Certified correlations of the spin-½ XX bond-alternating chain

Each cell n ∈ ℤ has spins aₙ and bₙ of length ½ (ħ = 1), and

H = Σₙ [aˣₙbˣₙ + aʸₙbʸₙ − 0.25 (bˣₙaˣₙ₊₁ + bʸₙaʸₙ₊₁)].

Bound the mean of O = aᶻₙbᶻₙ, averaged over n, in every ground state, and then other correlations.

Bounds are rounded outwards (lower ones down, upper ones up). Widths come from the printed bounds.

The spectrum of O runs from −0.25 to 0.25. A matrix-product state of bond dimension χ = 16 has energy at most U = −0.50784 per cell. A ground state of H is a trial state for H + tΣₙO, so if that operator's energy is at least L(t), then t⟨O⟩ ≥ L(t) − U.

For t = 0.5, that operator is the sum of the translates of

K = 0.06 (aˣ₁bˣ₁ + aʸ₁bʸ₁) + 0.94 (aˣ₂bˣ₂ + aʸ₂bʸ₂) − 0.14 (bˣ₁aˣ₂ + bʸ₁aʸ₂) − 0.11 (bˣ₂aˣ₃ + bʸ₂aʸ₃) + 0.06 aᶻ₁bᶻ₁ + 0.44 aᶻ₂bᶻ₂.

The sectors of K begin at −0.631 for total Sᶻ = ±½, −0.571 for ±3/2 and 0.125 for ±5/2. So ⟨O⟩ ≥ (−0.631 + 0.50784)/0.5 ≥ −0.247.

For t = −0.25, take

K = 0.15 (aˣ₁bˣ₁ + aʸ₁bʸ₁) + 0.85 (aˣ₂bˣ₂ + aʸ₂bʸ₂) − 0.15 (bˣ₁aˣ₂ + bʸ₁aʸ₂) − 0.1 (bˣ₂aˣ₃ + bʸ₂aʸ₃) − 0.05 aᶻ₁bᶻ₁ − 0.2 aᶻ₂bᶻ₂.

The sectors of K begin at −0.450 for total Sᶻ = ±½, −0.399 for ±3/2 and −0.0625 for ±5/2. So ⟨O⟩ ≤ (−0.450 + 0.50784)/(−0.25) ≤ −0.231.

Averaged over translations, any state's density matrix on the consecutive sites a₁, b₁, a₂, b₂, a₃, b₃, a₄, b₄ (written a₁…b₄) has equal marginals on its first and last six spins. Minimizing the energy over all such matrices, at round values of t picked with hindsight from the optimization below, gives:

t | L(t) | ⟨O⟩
−0.2 | −0.46009 | ≤ −0.2387
−0.1 | −0.48392 | ≤ −0.2392
−0.05 | −0.49593 | ≤ −0.2382
0.1 | −0.53225 | ≥ −0.2441
0.2 | −0.55663 | ≥ −0.2440
0.5 | −0.6303 | ≥ −0.2450

With t optimized for each side, and shown rounded, the interval closes as follows. Each row rests on separate certificates, which are not printed. Widths are fractions of the operator's spectral range.

best cluster tried of each length, by L(0) | L(0) | best t (lower, upper) | ⟨O⟩ | width | time
a₁b₁a₂ | −0.5154 | 2.4, −0.45 | −0.249 to −0.208 | 8.2% | 0.03 s
a₁…b₂ | −0.5154 | 2.4, −0.45 | −0.249 to −0.208 | 8.2% | 0.04 s
a₁…a₃ | −0.50880 | 0.45, −0.23 | −0.246 to −0.233 | 2.6% | 0.06 s
a₁…b₃ | −0.50880 | 0.45, −0.23 | −0.246 to −0.233 | 2.6% | 0.1 s
a₁…a₄ | −0.50800 | 0.15, −0.116 | −0.2439 to −0.2392 | 0.94% | 0.3 s
a₁…b₄ | −0.50800 | 0.15, −0.116 | −0.2439 to −0.2392 | 0.94% | 0.9 s

Without any U, a₁…b₄ allows −0.25 to 0.25; with U = −0.312 (χ = 1), −0.25 to 0.016; with U = −0.504 (χ = 2), −0.25 to −0.225.

The same method bounds other means. The last two columns, from the density matrix that gives L(0) and from the trial state, are uncertified.

operator | spectral range | proved on a₁…b₄ | width | at L(0) | trial state
aˣₙbˣₙ + aʸₙbʸₙ | 1 | −0.4939 to −0.4891 | 0.48% | −0.4917 | −0.4921
bˣₙaˣₙ₊₁ + bʸₙaʸₙ₊₁ | 1 | 0.056 to 0.075 | 1.9% | 0.065 | 0.063
aᶻₙbᶻₙ | 0.5 | −0.2439 to −0.2392 | 0.94% | −0.2417 | −0.2422
bᶻₙaᶻₙ₊₁ | 0.5 | −0.0088 to 0.0002 | 1.8% | −0.0043 | −0.0040
aᶻₙaᶻₙ₊₁ | 0.5 | −0.0044 to 0.0044 | 1.8% | 0.0000 | 0.0000
aˣₙaˣₙ₊₁ + aʸₙaʸₙ₊₁ | 1 | −0.074 to −0.055 | 1.9% | −0.064 | −0.062
aᶻₙbᶻₙ₊₁ | 0.5 | −0.0082 to 0.0006 | 1.8% | −0.0038 | −0.0037
aˣₙbˣₙ₊₁ + aʸₙbʸₙ₊₁ | 1 | 0.055 to 0.074 | 1.9% | 0.064 | 0.062
bˣₙaˣₙ₊₂ + bʸₙaʸₙ₊₂ | 1 | −0.037 to −0.008 | 2.9% | −0.023 | −0.012

These averages over n have consequences. The spins aₙ and bₙ are entangled for at least some n, as −0.4891 < −0.25, the limit for separable states. The signs of ⟨bᶻₙaᶻₙ₊₁⟩, ⟨aᶻₙaᶻₙ₊₁⟩ and ⟨aᶻₙbᶻₙ₊₁⟩ stay open.